Bottom of the lowest band, from local energies, in an oblique lattice with plane group p2

A particle in the infinite continuum has H = −∇² + V, where

V = −1.5 C₁ − 0.8 C₂
C₁ = cos y
C₂ = cos(x + y)

The coordinates are the phases bᵢ·r of the cell's reciprocal basis, so ∇² = ∂x² + 0.5∂x∂y + 1.25∂y², with energies in units of ħ²b₁²/2m. Reciprocal vectors G = (h, j) have integer entries, and |G|² = h² + 0.5hj + 1.25j². Bound the least energy E₀, which is measured from V's mean.

Bounds are rounded outwards (lower ones down, upper ones up). Percentages come from the printed numbers.

Term by term, V ≥ v = −(1.5×1 + 0.8×1) = −2.3. To improve on E₀ ≥ −2.3, write H = (∇ + ∇S)†·(∇ + ∇S) + ε, with S real and periodic. Here ε = V + ∇²S − |∇S|² is the local energy of exp(−S). The first term is nonnegative and annihilates exp(−S), so min ε ≤ E₀ ≤ max ε (Barta).

Build S from C₁ and C₂. Each symmetrized wave C below has −∇²C = tC, so its coefficient in ∇Cᵢ·∇Cⱼ is that in CᵢCⱼ times (tᵢ + tⱼ − t)/2.

wave | t | size at most
C₁ | 1.25 | 1
C₂ | 2.75 | 1
C₃ = cos x | 1 | 1
C₄ = cos 2y | 5 | 1
C₅ = cos(x + 2y) | 7 | 1
C₆ = cos(2x + 2y) | 11 | 1

C₁² = 1/2 + (1/2) C₄, so |∇C₁|² = 5/8 − (5/8) C₄
C₁C₂ = (1/2) C₃ + (1/2) C₅, so ∇C₁·∇C₂ = (3/4) C₃ − (3/4) C₅
C₂² = 1/2 + (1/2) C₆, so |∇C₂|² = 11/8 − (11/8) C₆

For S = s₁C₁ + s₂C₂, ε has mean −0.625 s₁² − 1.375 s₂², and its terms include C₁ times −1.5 − 1.25 s₁ and C₂ times −0.8 − 2.75 s₂.

The coefficients −1.2 and −16/55 would make ∇²S cancel V. Tuned for a term-by-term estimate, S = −0.15 C₁ − 0.29 C₂ gives
ε = −0.1297 − 1.3125 C₁ − 0.0025 C₂ − 0.06525 C₃ + 0.0140625 C₄ + 0.06525 C₅ + 0.1156375 C₆.
The waves add up to at most 1.5752 in size, so E₀ ≥ −1.705.

Tuned for the true minimum, S = −0.54 C₁ − 0.19 C₂ gives
ε = −0.2318875 − 0.825 C₁ − 0.2775 C₂ − 0.1539 C₃ + 0.18225 C₄ + 0.1539 C₅ + 0.0496375 C₆.
At (0, 0), ε ≈ −1.103, and subdivision proves −1.172 ≤ ε ≤ 1.11 everywhere.

Since min ε is concave in S, it can be maximized numerically, and then proved by subdivision. The listed waves join S in order of their terms' sizes in the last ε above. The shortfall is measured from the upper end of −0.788511 ≤ E₀ ≤ −0.788510, which Ritz's method and a Schur complement give in 454 fully symmetric functions (the ground state is positive, so it has that symmetry).

waves in S | rounded coefficients of C₁, C₂ | E₀ ≥ | relative shortfall | time
C₁ and C₂ | −0.54, −0.19 | −1.172 | 49% | 40 ms
+ C₃, C₄ | −0.77, −0.15 | −0.938 | 19% | 46 ms
+ C₅, C₆ | −0.81, −0.19 | −0.886 | 12% | 76 ms
+ 6 more from the previous row's ε | −0.91, −0.20 | −0.821 | 4.1% | 0.1 s
+ 12 more from the previous row's ε | −0.98, −0.21 | −0.7961 | 0.96% | 0.3 s
+ 24 more from the previous row's ε | −1.0, −0.22 | −0.78908 | 0.072% | 1.3 s

The dual of the first row minimizes the energy over densities subject only to the uncertainty relation ⟨−∇²⟩ ≥ (25/64) ⟨C₁⟩²/⟨5/8 − (5/8) C₄⟩ and those for other mixtures of C₁ and C₂. These means are uncertified:

mean of | relaxed density | ground state
C₁ | 0.74 | 0.68
C₂ | 0.58 | 0.36
−∇² | 0.40 | 0.52

Second-order perturbation theory gives −1.5²×(1/2)/1.25 − 0.8²×(1/2)/2.75 ≈ −1.016, which is provably too low, by about 29% of |E₀|.